Two fermions and an impurity in a one-dimensional trap

Two identical fermions A of mass 3 and an atom B of mass 2 move on a continuous line, each in a harmonic trap with ħ = ω = 1. Pairs repel by gδ(x − x′), with g(AB) = 3. E is the third level of odd parity of the internal motion, without the centre of mass's ½.

Bounds are rounded outwards (lower ones down, upper ones up). Gaps come from the printed numbers.

In mass-scaled coordinates this is a plane oscillator, where a pair of reduced mass μ makes a δ line of strength γ = g√μ: 3√(6/5) = 3.2863 for AB. Each ordering fills a wedge of angle φ, with cos²φ = (3/2) × (6/5)/3² = 1/5 (63.435°) for AAB and cos²φ = (6/5) × (6/5)/2² = 9/25 (53.130°) for ABA. Free levels are 2, 4, 4, 6, 6, 6, 8, 8, …, and hard cores on all three pairs give 3 + 180°/63.435° in AAB, so 4 ≤ E ≤ 5.838.

In the free states with (2, 1) and (0, 3) quanta along and across AA, √π V = 2 × 3.2863 × [[4/25, 0.2771], [0.2771, 14/25]] ≈ [[1.052, 1.821], [1.821, 3.681]], with eigenvalues 0.121 and 4.612, so first order estimates 4 + 4.612/√π = 6.602, beyond even the hard-core value.

Weinstein weakens each line by letting it act on only n Hermite modes. With G their free resolvent, each negative eigenvalue of 1/γ + G(ε) is a level lifted above ε. Take ε = 4.51 and the mode x exp(−x²/2), which leaves 3.01 for the motion across. On one line G = Γ(−1.255)/2Γ(−0.755) = −0.3924. Between lines whose directions differ by θ, √π G = Σⱼ C(2j, j) 4⁻ʲ cos²ʲ⁻¹θ (cos²θ − 2j sin²θ)/(2j + 2 − ε):
AB and the other AB, θ = 180° − 53.130°: −√(9/25) × [−1/2.51 + (23/50)/0.51 − (297/1000)/1.49 − 0.141/3.49 − 0.0607/5.49 + …], so the whole series gives G = −0.0839.
On the normalized difference of the AB modes, 1/γ + G = 0.3043 − 0.3924 + 0.0839 ≈ −0.0042. Of three free levels under 4.51, two can stay, so E ≥ 4.51. At 4.56, 0.029 lifts zero of three, too few.

Rayleigh–Ritz with polynomials in each wedge's polar coordinates gives upper bounds. Gaps are relative to the shift from 4, about 1.27.
n | trial functions | lower | upper | gap | time
1 | hard cores | 4.51 | 5.84 | 105% | 30 ms
2 | hard cores | 5.16 | 5.84 | 54% | 40 ms
4 | 40 | 5.2632 | 5.2666 | 0.27% | 40 ms
8 | 84 | 5.26600 | 5.26631 | 0.024% | 60 ms
16 | 180 | 5.266262 | 5.266301 | 0.0031% | 0.11 s
32 | 288 | 5.2662952 | 5.2663009 | 0.00045% | 0.24 s
So 5.2662952 ≤ E ≤ 5.2663009.

The same methods enclose the other low levels of this symmetry.
level | free | bounds (lower at n = 8) | all cores hard
lowest | 2 | [3.358492, 3.358563] | 1 + 180°/63.435° ≈ 3.838 in AAB
second | 4 | [4.078662, 4.078668] | 1 + 180°/53.130° ≈ 4.388 in ABA
fourth | 6 | [6.065442, 6.065457] | 3 + 180°/53.130° ≈ 6.388 in ABA
fifth | 6 | [6.419613, 6.419616] | 1 + 360°/63.435° ≈ 6.675 in AAB
sixth | 6 | [7.19309, 7.19388] | 5 + 180°/63.435° ≈ 7.838 in AAB

Scaling all couplings:
g(AB) | lower at n = 16 | upper
0.3 | 4.2382714 | 4.2382719
1.5 | 4.870833 | 4.870851
6 | 5.574141 | 5.574184
30 | 5.800927 | 5.800952